Stability against breakup of charges (−1, −1, −1, +3) of masses (10, 3, 3, 1) in a plane

Four point charges move in a continuous plane, with H = Σ pᵢ²/2mᵢ + Σᵢ<ⱼ qᵢqⱼ/rᵢⱼ and ħ = 1. Particles 1 to 4 have charges −1, −1, −1, +3 and masses 10, 3, 3, 1. E is the bottom of the spectrum, at zero total momentum, with identical particles symmetric in space. Labels such as 14 name groups of particles. Is there a bound state, and by how much?

All bounds are rounded outwards (lower ones down, upper ones up). Percentages come from the printed numbers and, except the first trial function's, are rounded down.

By the HVZ theorem the continuum starts at the lowest breakup into two fragments. A trial energy proves binding only against lower bounds on those. A fragment with no attraction counts as 0, and a pair with attraction −g/r and ν = 1/mᵢ + 1/mⱼ has −2g²/ν. Triples are bounded below by a verified local energy (Barta) or by their pairs. Upper bounds come from Gaussians or from their own breakups. Rounded outwards:
14: g = 3, ν = 1.1, energy [−16.364, −16.363]
24, 34: g = 3, ν = 4/3, energy −13.5
124, 134: [−27.621, −27.497], at least 68% below its pair 14
234: [−24.145, −24.055], at least 78% below its pair 24

The breakups, up to symmetry, are:
fragments | their charges | energy
124 + 3 | +1, −1 | [−27.621, −27.497]
234 + 1 | +1, −1 | [−24.145, −24.055]
14 + 23 | +2, −2 | [−16.364, −16.363]
12 + 34 | −2, +2 | −13.5
123 + 4 | −3, +3 | 0
The lowest is 124 + 3. If the lowest breakup has oppositely charged fragments, their 1/r tail binds them. Here every breakup is of that type. So the system is bound whatever a trial function gives.

A first trial function is exp(−Σ aᵢⱼrᵢⱼ²), with a₁₄ = 9.5, a₂₄ = a₃₄ = 3.6 and the rest zero. Its kinetic energy is Σaν ≈ (9.5 × 1.1 + 2 × 3.6 × 4/3) ≈ 20.1. Each ⟨1/r⟩ is √(2π/Ω), where Ω is the pair's resistance in a network of conductances aᵢⱼ: Ω₁₂ = Ω₁₃ = 0.3830, Ω₁₄ = 0.1053, Ω₂₃ = 0.5556, Ω₂₄ = Ω₃₄ = 0.2778. The potential energy is 2 × 4.050 − 3 × 7.725 + 3.363 − 6 × 4.756 ≈ −40.2. The total, about −20.1, is 27% short of −27.621.

Sums of such Gaussians, symmetrized and with every aᵢⱼ locally optimized as a random search adds terms, under a growing cap on their widths, give in ball arithmetic the upper bounds U. Margins are relative, and rounded down.
Gaussians | U | margin below −27.621 | below −27.497 (no proof) | seconds
1 | −26.2 | −5.15% | −4.72% | 0.02
3 | −31.3 | 13.3% | 13.8% | 0.05
8 | −32.9 | 19.1% | 19.6% | 0.2
20 | −33.336 | 20.6% | 21.2% | 0.6
60 | −33.403 | 20.9% | 21.4% | 2.7
200 | −33.407 | 20.9% | 21.4% | 12

U first passes −27.621 with three Gaussians. The system is bound, by at least 5.78. A separate splitting of H into triples gives E ≥ −36.02, so the binding energy is at most 8.53.

In the last trial state (⟨1/r⟩ is rounded so as to raise the energy, and ⟨r⟩ is uncertified):
pairs | qᵢqⱼ | ⟨1/r⟩ | ⟨r⟩ | ⟨r⟩ of the pair alone
12, 13 | +1 | 6.3680 | 0.248 | –
14 | −3 | 11.274 | 0.172 | 0.183
23 | +1 | 5.1606 | 0.307 | –
24, 34 | −3 | 8.4815 | 0.232 | 0.222